A strict-correlation bound on the ground state of four electrons hopping on 10 sites of a Lieb lattice

A finite lattice model has four spin-½ electrons, at most two per site. The sites are A (2,0), B (0,1), C (1,1), D (2,1), E (3,1), F (0,2), G (2,2), H (0,3), J (1,3), K (2,3):

      A
  B C D E
  F   G
  H J K

The softened Coulomb pair energy 120/√(r² + 2) is rounded to w = 69, 60, 49, 45, 38, 36, 35, 31 at squared distances r² = 1, 2, 4, 5, 8, 9, 10, 13. A pair on one site has w = 85. An attraction −w to each of A, D and G (−85 on the site itself) gives the rounded site energies v = A −203, B −139, C −189, D −223, E −189, F −132, G −203, H −114, J −140, K −154. With n_i counting the particles on site i, the Hamiltonian is Ĥ = T + Σ v_i n_i + W, where W is the total repulsion and T hops with amplitude −t = −10 along the bonds AD, BC, BF, CD, DE, DG, FH, GK, HJ, JK. E₀ is its lowest eigenvalue.

Bounds are rounded outwards (lower ones down, upper ones up). Gaps come from the printed numbers.

The pair energies are
   A  B  C  D  E  F  G  H  J  K
A 85 45 60 69 60 38 49 31 35 36
B    85 69 49 36 69 45 49 45 38
C       85 69 49 60 60 45 49 45
D          85 69 45 69 38 45 49
E             85 35 60 31 38 45
F                85 49 69 60 45
G                   85 45 60 69
H                      85 69 49
J                         85 69
K                            85

Upper bounds. Without hopping, a best configuration (list of occupied sites) is AAGG, with repulsion 85 + 49 + 49 + 49 + 49 + 85 = 366 and site energy −812, so E₀ ≤ −446. A trial vector from diagonalizing 2025 states of least |S_z| gives E₀ ≤ −494.69, with ⟨n⟩ = A 1.09, B 0.05, C 0.22, D 1.03, E 0.21, F 0.04, G 0.60, H 0.08, J 0.23, K 0.45. Gaps are relative to the 48.69 that hopping gains.

Lower bounds. For any potential u, Ĥ = (T + Σ (v_i + u_i) n_i) + (W − Σ u_i n_i). The first part describes free fermions, and is at least the sum of its lowest filled levels, which are rounded down here. The second is classical, and is at least its minimum over the 615 configurations.
1. Take u = 0. The filled levels sum to −2·234.07 − 2·204.20 = −876.54. The classical minimum is 248, at ABHK (tied with BEHK). So E₀ ≥ −628.54 (gap 275%).
2. Take u = −v, which leaves bare hopping. The filled levels sum to −2·22.15 − 2·16.76 = −77.82. The classical minimum is 366 − 812 = −446, at AAGG (tied with ACEG and ADDK). So E₀ ≥ −523.82 (gap 60%).
3. Take the mean field of the trial occupations, Σ_{j≠i} w_ij ⟨n_j⟩ + 42.5⟨n_i⟩, rounded and shifted: u = (40, 23, 70, 67, 64, 19, 65, 0, 27, 30). The filled levels sum to −2·173.02 − 2·155.65 = −657.34. The classical minimum is 308 − 225 = 83, at CEEJ. So E₀ ≥ −574.34 (gap 164%).
4. Maximize over u, which is Kohn–Sham theory with the strictly correlated functional, and round: u = (70, 25, 67, 96, 63, 18, 78, 0, 26, 38). The filled levels sum to −2·147.89 − 2·134.06 = −563.90. The classical minimum is 326 − 269 = 57, at ABDG (tied with ABDK, ACDK, ACEK, ADDK, ADFG, ADGH and ADGJ). So E₀ ≥ −506.90 (gap 25%).

Before u is rounded, mixtures of the free ground states and of the classical minima share one density, A 1.00, B 0.09, C 0.21, D 0.91, E 0.19, F 0.12, G 0.60, H 0.19, J 0.28, K 0.40 (uncertified; rounding makes them total 3.99). The determinant of the filled levels is itself a trial state, with energy at most −483.1. The gap of 12.21 has two sources: the trial vector lies 4.20 above step 4's sum of levels and 8.01 above its classical minimum. Eight of the vector's likeliest configurations are
configuration | repulsion W | Σu | W − Σu above its minimum | probability
ADDK | 69 + 69 + 36 + 85 + 49 + 49 = 357 | 300 | 0 | 0.099
ADGK | 69 + 49 + 36 + 69 + 49 + 69 = 341 | 282 | 2 | 0.078
ACDK | 60 + 69 + 36 + 69 + 45 + 49 = 328 | 271 | 0 | 0.056
ADGJ | 69 + 49 + 35 + 69 + 45 + 60 = 327 | 270 | 0 | 0.056
ADDJ | 69 + 69 + 35 + 85 + 45 + 45 = 348 | 288 | 3 | 0.054
ADDG | 69 + 69 + 49 + 85 + 69 + 69 = 410 | 340 | 13 | 0.041
ADEK | 69 + 60 + 36 + 69 + 49 + 45 = 328 | 267 | 4 | 0.041
ADGG | 69 + 49 + 49 + 69 + 69 + 85 = 390 | 322 | 11 | 0.032

Changing the hopping, with u optimized anew and each gap relative to that hopping's gain:
t | E₀ ≥, with u = 0 | E₀ ≥, best u | E₀ ≤ | gap
1 | −604.4 | −451.26 | −447.87 | 181%
5 | −611.6 | −474.68 | −466.97 | 37%
10 | −628.6 | −506.90 | −494.69 | 25%
15 | −650.0 | −539.91 | −524.82 | 19%
50 | −858.2 | −790.63 | −771.47 | 5.9%
100 | −1220.7 | −1171.17 | −1151.08 | 2.8%